³⁵Cl in the d5/2–s1/2–d3/2 shell model with a Gaussian force, spin 3/2

³⁵Cl is modelled as nine protons and ten neutrons outside an inert ¹⁶O core, in the finite basis of the orbits 0d5/2, 1s1/2 and 0d3/2 at ε = 0, 0.9 and 5.1 MeV. They interact only through the force v exp(−r₁₂²/b²), for oscillator orbitals of length b, with v = −30, −30, 6 and 6 MeV in triplet-even, singlet-even, triplet-odd and singlet-odd states. Bound E, the lowest of the 341 levels with spin I = 3/2.

Bounds are rounded outwards (lower ones down, upper ones up). Gaps come from the printed numbers, and each set of other percentages is rounded to sum to 100%, counting any unlisted rest.

Diagonal elements of the interaction V, in MeV:
d5/2–d5/2, J = 0…5: −2.31, −1.21, −0.68, −1.12, −0.30, −2.35
d5/2–s1/2, J = 2, 3: −0.76, −2.32 (T = 0) and −1.28, 0.28 (T = 1)
d5/2–d3/2, J = 1…4: −3.13, −1.85, −0.94, −2.35 (T = 0) and 0.43, −0.17, 0.21, −1.84 (T = 1)
s1/2–s1/2, J = 0, 1: −2.44, −2.44
s1/2–d3/2, J = 1, 2: −2.32, −1.28 (T = 0) and 0.28, −0.76 (T = 1)
d3/2–d3/2, J = 0…3: −1.40, −1.21, −0.35, −1.93
Between J = 0 pairs in d5/2, s1/2, d3/2, V ≈ [−2.31, −0.80, −2.23; −0.80, −2.44, −0.66; −2.23, −0.66, −1.40].

Average over all determinants of protons (d5/2)⁶ (s1/2)² (d3/2)¹, neutrons (d5/2)⁶ (s1/2)² (d3/2)². Pair counts times means of the unrounded V, isospin 0 then 1, are 21·(−1.779) + 45·(−0.561) for d5/2–d5/2, 12·(−1.668) + 36·(−0.371) for d5/2–s1/2, 9·(−1.933) + 27·(−0.610) for d5/2–d3/2, 3·(−2.441) + 3·(−2.441) for s1/2–s1/2, 3·(−1.668) + 9·(−0.371) for s1/2–d3/2 and 1.25·(−1.718) + 1.75·(−0.528) for d3/2–d3/2. With Σε = 18.9, this centroid, taken without regard to spin, is −137.00.

H is the sum over 171 pairs of V + (ε₁ + ε₂)/18, whose lowest eigenvalues, with their (J, T), are at least −4.435 (0, 1), −4.428 (1, 0), −3.105 (3, 0) and −2.999 (2, 1). So E ≥ 171·(−4.435) ≥ −758.39. By Sasaki's bound one pair state holds at most (19 − 1)/2 = 9 pairs, so filling the multiplets gives E ≥ 27·(−4.435) + 27·(−4.428) + 63·(−3.105) + 54·(−2.999) ≥ −596.87.

Minimizing ⟨H⟩ over two-body density matrices that obey necessary conditions gives a lower bound. Coupled to good angular momentum, the matrix has 63 entries, with ⟨I²⟩ = 15/4 (which fixes the spin only on average) and ⟨T²⟩ ≥ 3/4. D, Q and G require ⟨O†O⟩ ≥ 0 for O = aa, a†a† and a†a, and T1 and T2 require ⟨O†O + OO†⟩ ≥ 0 for a†a†a† and a†a†a, in blocks labelled by the rank and isospin of O. Where a row's optimum clearly violates a block not yet imposed, one is named.
conditions | blocks, largest size | E ≥ | gap | violated eigenvalue | time
D | 10, 5 | −595.43 | 10202% | G(1, 0): −26 | 50 ms
DQ | 20, 5 | −152.64 | 251% | G(1, 1): −0.40 | 90 ms
DG | 22, 8 | −146.65 | 117% | Q(2, 0): −0.18 | 0.1 s
DQG | 32, 8 | −144.02 | 58% | T2(3/2, 1/2): −0.077 | 0.1 s
+T1 | 45, 22 | −144.02 | 58% | T2(3/2, 1/2): −0.077 | 0.3 s
+T2 | 60, 66 | −143.20 | 39% | – | 2 s
From above, diagonalization (1,736 states, 0.6 s) gives −141.45. So −143.20 ≤ E ≤ −141.45 MeV, with the lower bound from the +T2 row, whose own certificate isn't printed. Gaps to that upper bound are shares of 4.45 MeV, the trial state's gain below the centroid.

In the trial state, the DQG certificate's squares make up its gap of 2.57 MeV (G 78%, Q 22%). Of its 12 G blocks, these matter most. Listed, from unrounded values, are the lowest eigenvalue at the DQ optimum, the MeV lost if the block is dropped, its squares' value in the trial state, and the main transitions in its leading square.
block | eigenvalue | loss | value | transitions
(1, 0) | −0.28 | 2.6 | 0.23 | 63% d3/2→d5/2, 14% d5/2→d5/2, 9% s1/2→s1/2
(1, 1) | −0.40 | 1.2 | 0.84 | 52% d3/2→d5/2, 22% d5/2→d5/2, 15% s1/2→s1/2
(3, 0) | −0.27 | 0.53 | 0.48 | 50% d5/2→d5/2, 24% d3/2→d5/2, 19% d3/2→d3/2
(2, 0) | −0.28 | 0.44 | 0.35 | 42% d3/2→d5/2, 34% d3/2→s1/2, 7% d5/2→s1/2
(0, 1) | −0.23 | 0.017 | 0.04 | 66% d5/2→d5/2, 27% s1/2→s1/2, 7% d3/2→d3/2
(2, 1) | −0.003 | 0.013 | 0.04 | 40% d3/2→d5/2, 39% d3/2→s1/2, 14% s1/2→d5/2

The orbits' occupations (uncertified), and the number of pairs in the fullest J = 0 isotriplet:
optimum | d5/2 | s1/2 | d3/2 | pairs
DQ | 11.08 | 3.64 | 4.28 | 6.21
DQG | 11.09 | 3.69 | 4.23 | 3.49
+T1 | 11.09 | 3.69 | 4.23 | 3.49
+T2 | 11.12 | 3.76 | 4.11 | 3.25
diagonalization | 11.45 | 3.83 | 3.71 | 3.03

The lowest level of each of these spins, with the same H, has these two lower bounds and upper bound:
I | DQG | +T2 | E ≤
1/2 | −144.27 | −143.45 | −138.96
3/2 | −144.02 | −143.20 | −141.45
5/2 | −143.57 | −142.72 | −139.54
7/2 | −142.92 | −141.99 | −139.37
9/2 | −141.98 | −141.01 | −138.48
11/2 | −140.76 | −139.76 | −136.10
13/2 | −139.20 | −138.17 | −135.67
These figures can't order I = 1/2, 5/2 or 7/2 against I = 3/2. Above the I = 3/2 level, I = 9/2 lies at 0.44 to 4.72, I = 11/2 lies at 1.69 to 7.10 and I = 13/2 lies at 3.28 to 7.53 MeV.